Delsarte–Yudin bounds for 28 axes on ℝP⁵ with the flat-topped repulsion exp(−(r/0.8)⁴)

N = 28 undirected axes in ℝ⁶ act as classical particles. Two at an angle θ have the distance r = sin θ. The energy E sums exp(−(r/0.8)⁴) over all 378 pairs, and E₀ is its minimum. Particles may coincide.

Bounds are rounded outwards (lower ones down, upper ones up). Gaps and the slack on the trial come from the printed bounds.

Write exp(−(r/0.8)⁴) as f(t), with t = cos²θ. The zonal polynomials of ℝP⁵ are P₁ = (6t − 1)/5, P₂ = (80t² − 48t + 3)/35, P₃ = (112t³ − 120t² + 30t − 1)/21, P₄ = (2304t⁴ − 3584t³ + 1680t² − 240t + 5)/165, P₅ = (5632t⁵ − 11520t⁴ + 8064t³ − 2240t² + 210t − 3)/143, … By the addition theorem, each structure factor S_k = 1 + (1/14) Σ_pairs P_k(t) is a sum of squares. For h = Σ c_k P_k,
E = 392 c₀ − 14 h(1) + Σ_pairs (f − h) + 14 Σ_(k≥1) c_k S_k,
so E₀ ≥ 392 c₀ − 14 h(1) if h ≤ f and c₁, c₂, … ≥ 0. Numerically f = 0.215 + 0.792 P₁ + 0.276 P₂ − 0.205 P₃ − 0.100 P₄ + 0.0112 P₅ + 0.0112 P₆ + … The negative P₃ term rules out h = f.

Linear programs find h, and interval arithmetic proves h ≤ f. The dual optimum (uncertified) gives a particle w partners at each contact point t, and its first negative S_k shows the least degree worth trying next.
degree | t (w) with w ≥ 0.01 | f(t) | lower bound | next S_k ≤ −0.002 (k ≤ 14) | seconds
1 | 0.136 (27) | 0.162 | 61.04 | S₂ = −0.58 | 0.04
2 | 0.125 (26.7), 1 (0.33) | 0.154, 1 | 62.25 | – | 0.04

The best of 300 descents puts the particles on 22 sites, to within r = 0.02: 6 sites holding 2 and 16 sites holding 1. Between sites t runs from 0.011 to 0.269. Its S_k start 0.025, 0.27, 2.6, 0.75, 1.6, 1.5. Its verified energy gives 62.25 ≤ E₀ ≤ 63.59. Random positions average 81.28, so the correlation energy (the amount that the upper bound saves) is 17.69. Relative to the correlation energy, the gap is 14% at degree 1 and 7.6% at 2.

A short certificate is exactly
h = 0.194 + 0.65 P₁ + 0.15 P₂,
with h ≤ f proved on 9 subintervals. It has h(1) = 0.994 against f(1) = 1, so E₀ ≥ 62.13. Its slack on the trial is 1.46. From unrounded values, the S_k supply 55.3% of that, including S₁ (15.8%) and S₂ (39.5%). The table shares out the rest, assigning the trial's pairs to the nearest local minimum of f − h.
t | P₁, P₂ | f | h | pairs | share of slack
0.126 | −0.049, −0.051 | 0.155 | 0.155 | 372 | 42.2%
1 | 1, 1 | 1.000 | 0.994 | 6 | 2.5%

The same h gives E₀ ≥ 0.097N² − 0.497N for every N.
N | lower | trial's sites × occupancy | upper
26 | 52.65 | 4×2 + 18×1 | 53.87
27 | 57.29 | 5×2 + 17×1 | 58.65
28 | 62.13 | 6×2 + 16×1 | 63.59
29 | 67.16 | 7×2 + 15×1 | 68.73
30 | 72.39 | 8×2 + 14×1 | 73.96

Must particles come close? If all pairs have r ≥ r₀, h ≤ f is only needed there, and degree 14 gives E ≥ 62.78 for r₀ = 0.3, E ≥ 63.19 for r₀ = 0.4 and E ≥ 63.67 for r₀ = 0.5. The last exceeds the upper bound, so every ground state has a pair with r < 0.5.